CH₃ torsion in methanetellurol: the A–E splitting

The CH₃ group of methanetellurol (SMILES C[TeH]) turns about its C–Te bond. In cm⁻¹, on 2π-periodic functions,

H = −11.2 d²/dφ² + V, V = 261(1 − cos 3φ)/2.

V was fitted to MP2/def2-TZVPP energies along a relaxed scan, and F = 11.2 comes from the reduced moment of inertia; the rounded numbers define H.

H mixes the waves exp(imφ) only within a class of m modulo 3. Let E_A and E_E be the lowest levels for m ≡ 0 and m ≡ 1, and bound δ = E_E − E_A. All claims are about this model, not about experiment.

Bounds, including derived ones, are rounded outwards (lower ones down, upper ones up). Widths, ratios and the difference of two Ritz values come from the printed numbers.

With c = cos 3φ, V = 130.5 − 130.5c ≥ 0. The positive function exp(bc) has local energy Hψ/ψ = V + 100.8(bc − b²(1 − c²)). At b = 0.67 that is 85.25088 − 62.964c + 45.24912c², least at c = 0.696, so by Barta's inequality both levels are at least 63.34.

In plane waves the diagonal is 11.2m² + 130.5, and m is coupled to m ± 3 by −65.25. For E_E keep the 3 waves m = −2, 1, 4, whose diagonal entries are 175.3, 141.7, 309.7. The lowest eigenvector of this block is about (0.546, 0.806, 0.228), and gives E_E ≤ 79.03.

Since V ≥ 0 and E_E ≤ 79.1, on the omitted waves H − E_E is at least the diagonal matrix 11.2m² − 79.1, which is 200.9 at m = −5 and 469.7 at m = 7, and larger beyond. Eliminating them (a Schur complement) therefore takes at most Σₘ H_am H_mb/(11.2m² − 79.1) from the block, as a matrix in a and b. The corners lose 65.25²/200.9 = 21.192 at m = −2 and 65.25²/469.7 = 9.0644 at m = 4. With 71.54 subtracted from its diagonal, the lowered block has the positive pivots 82.57, 18.60, 0.14. So E_E ≥ 71.54.

Keeping more waves of least |m| in each class gives:

waves | E_A | E_E | δ | width/final δ | time
1 | ≤ 130.5 | ≤ 141.8 | no bound | – | 1 ms
3 | [72.21, 75.76] | [71.54, 79.03] | [−5, 7] | 9.1 | 7 ms
5 | [73.240, 73.269] | [74.551, 74.639] | [1.28, 1.40] | 0.091 | 20 ms
7 | [73.243891, 73.243964] | [74.56571, 74.56603] | [1.32174, 1.32214] | 0.00030 | 40 ms
9 | [73.243897, 73.243898] | [74.565741, 74.565742] | [1.321843, 1.321845] | 1.5×10⁻⁶ | 40 ms

With 1 wave the omitted floor, 100.8 at |m| = 3, is not above the rounded upper bound 130.5, so E_A has no Schur bound. Barta's bound misses E_A by 9.9, or 7.5 times δ, and the Schur bound overtakes it with 3 waves. The two levels' brackets separate with 5 waves. The difference of two Ritz values is no bound: with 3 waves it is 3.3. For methanetellurol the splitting is 39.627 to 39.628 GHz, 0.118 of the free rotor's value 11.2 cm⁻¹.

Changing one thing at a time:

change | waves | E_A | δ | lower end/1.321843
CD₃ (F = 8.63) | 9 | [65.553, 65.554] | [0.5214, 0.5215] | 0.394
CT₃ (F = 7.77) | 9 | [62.584, 62.585] | [0.3456, 0.3457] | 0.261
coefficient 261 lowered to 220 | 7 | [66.117, 66.118] | [1.920, 1.921] | 1.45
coefficient 261 raised to 300 | 9 | [79.410, 79.411] | [0.9388, 0.9389] | 0.710

Here H is Mathieu's operator with q = 261/100.8 ≈ 2.58929. The deep-well formula 604.8·√(2/π)·q^(3/4)·exp(−4√q) gives 1.578, which is 1.19 times the certified 1.321843.

Gaps and ratios use the printed bounds unless stated. Intermediate decimals and uncertified values are each rounded from full precision. The final splitting is the row with 9 waves.